Eleven impenetrable particles of unequal masses

Point particles of masses 2, 4, 1, 4, 2, 2, 3, 1, 1, 4 and 3 keep that order in a hard box of length 1. H = −Σ(1/mᵢ)∂ᵢ², and ψ vanishes at every contact, so this is a billiard in an 11-simplex. Bound its ground energy E, in units of π².

Bounds are rounded outwards (lower ones down, upper ones up). Percentages come from the printed bounds.

Equal masses m are free fermions with E = 506/m, and adding mass lowers E, so 253/2 ≤ E ≤ 506.

Let s₀, …, s₁₁ be the gaps. Their product φ is positive, and its local energy Hφ/φ, whose minimum is a lower bound (Barta), is 1/(s₀s₁) + 1/(2s₁s₂) + 2/(s₂s₃) + 1/(2s₃s₄) + 1/(s₄s₅) + 1/(s₅s₆) + 2/(3s₆s₇) + 2/(s₇s₈) + 2/(s₈s₉) + 1/(2s₉s₁₀) + 2/(3s₁₀s₁₁). Apply AM–GM with the weights (7, 2, 8, 3, 5, 5, 3, 7, 7, 3, 6)/56. The resulting monomial is least at s = (7, 9, 10, 11, 8, 10, 8, 10, 14, 10, 9, 6)/112, so π²E ≥ 8×56³/(6⁶·7²¹·8²⁶·9²¹·10⁵⁰·11¹¹·12⁶·14²¹·18⁶)^(1/56), or E ≥ 157.9.

Dropping the kinetic energy of every (k + 1)-th particle turns it into a wall that may stand anywhere. A block between walls costs e/length², and by Hölder the blocks together cost at least (Σ∛e)³. Unequal blocks are triangles and tetrahedra, certified by finite elements. Their e and all cube roots are rounded down.

k | frozen particles | blocks' masses and e | cost
1 | 1, 3, 5, 7, 9, 11 | (4) 1/4; (4) 1/4; (2) 1/2; (1) 1; (4) 1/4 | (0.629 + 0.629 + 0.793 + 1 + 0.629)³ ≥ 49.83
1 | 2, 4, 6, 8, 10 | (2) 1/2; (1) 1; (2) 1/2; (3) 1/3; (1) 1; (3) 1/3 | (0.793 + 1 + 0.793 + 0.693 + 1 + 0.693)³ ≥ 122.9
2 | 1, 4, 7, 10 | (4, 1) 2.812; (2, 2) 5/2; (1, 1) 5; (3) 1/3 | (1.411 + 1.357 + 1.709 + 0.693)³ ≥ 138.1
2 | 2, 5, 8, 11 | (2) 1/2; (1, 4) 2.812; (2, 3) 2.062; (1, 4) 2.812 | (0.793 + 1.411 + 1.272 + 1.411)³ ≥ 116.7
2 | 3, 6, 9 | (2, 4) 1.821; (4, 2) 1.821; (3, 1) 3.111; (4, 3) 1.450 | (1.221 + 1.221 + 1.459 + 1.131)³ ≥ 127.4
3 | 1, 5, 9 | (4, 1, 4) 6.027; (2, 3, 1) 8.346; (4, 3) 1.450 | (1.819 + 2.028 + 1.131)³ ≥ 123.3
3 | 2, 6, 10 | (2) 1/2; (1, 4, 2) 7.895; (3, 1, 1) 10.12; (3) 1/3 | (0.793 + 1.991 + 2.163 + 0.693)³ ≥ 179.4
3 | 3, 7, 11 | (2, 4) 1.821; (4, 2, 2) 5.629; (1, 1, 4) 9.474 | (1.221 + 1.778 + 2.115)³ ≥ 133.7
3 | 4, 8 | (2, 4, 1) 7.895; (2, 2, 3) 6.125; (1, 4, 3) 6.896 | (1.991 + 1.829 + 1.903)³ ≥ 187.4

Each particle moves in k of its k + 1 rows, so E ≥ 49.83 + 122.9 ≥ 172.7, E ≥ (138.1 + 116.7 + 127.4)/2 ≥ 191.1 and E ≥ (123.3 + 179.4 + 133.7 + 187.4)/3 ≥ 207.9. From above, try Πsᵃ, with a power a for each gap.

gap | adjacent Σ1/m | a | Σ(1/m)/(2a − 1) | mean s
s₀ | 1/2 | 5/4 | 1/3 | 3.5/45 = 0.078
s₁ | 1/2 + 1/4 = 3/4 | 5/4 | 1/2 | 3.5/45 = 0.078
s₂ | 1/4 + 1 = 5/4 | 3/2 | 5/8 | 4/45 = 0.089
s₃ | 1 + 1/4 = 5/4 | 3/2 | 5/8 | 4/45 = 0.089
s₄ | 1/4 + 1/2 = 3/4 | 5/4 | 1/2 | 3.5/45 = 0.078
s₅ | 1/2 + 1/2 = 1 | 3/2 | 1/2 | 4/45 = 0.089
s₆ | 1/2 + 1/3 = 5/6 | 5/4 | 5/9 | 3.5/45 = 0.078
s₇ | 1/3 + 1 = 4/3 | 3/2 | 2/3 | 4/45 = 0.089
s₈ | 1 + 1 = 2 | 7/4 | 4/5 | 4.5/45 = 0.100
s₉ | 1 + 1/4 = 5/4 | 3/2 | 5/8 | 4/45 = 0.089
s₁₀ | 1/4 + 1/3 = 7/12 | 5/4 | 7/18 | 3.5/45 = 0.078
s₁₁ | 1/3 | 1 | 1/3 | 3/45 = 0.067

With Σ(2a + 1) = 45 and the fourth column's sum, Dirichlet's integral gives π²E ≤ 44×43×(2323/360)/4. A polynomial factor improves on it:

degree | terms | E ≤ | excess over 207.9 | time
0 | 1 | 309.3 | 49% | 7 ms
1 | 12 | 304.5 | 46% | 9 ms
2 | 78 | 281.3 | 35% | 20 ms
3 | 364 | 274.0 | 32% | 0.5 s

So 207.9 ≤ E ≤ 274.0, where the lower bound is that of k = 3. The last trial state has the mean gaps (0.068, 0.077, 0.091, 0.091, 0.078, 0.086, 0.081, 0.095, 0.108, 0.092, 0.072, 0.061).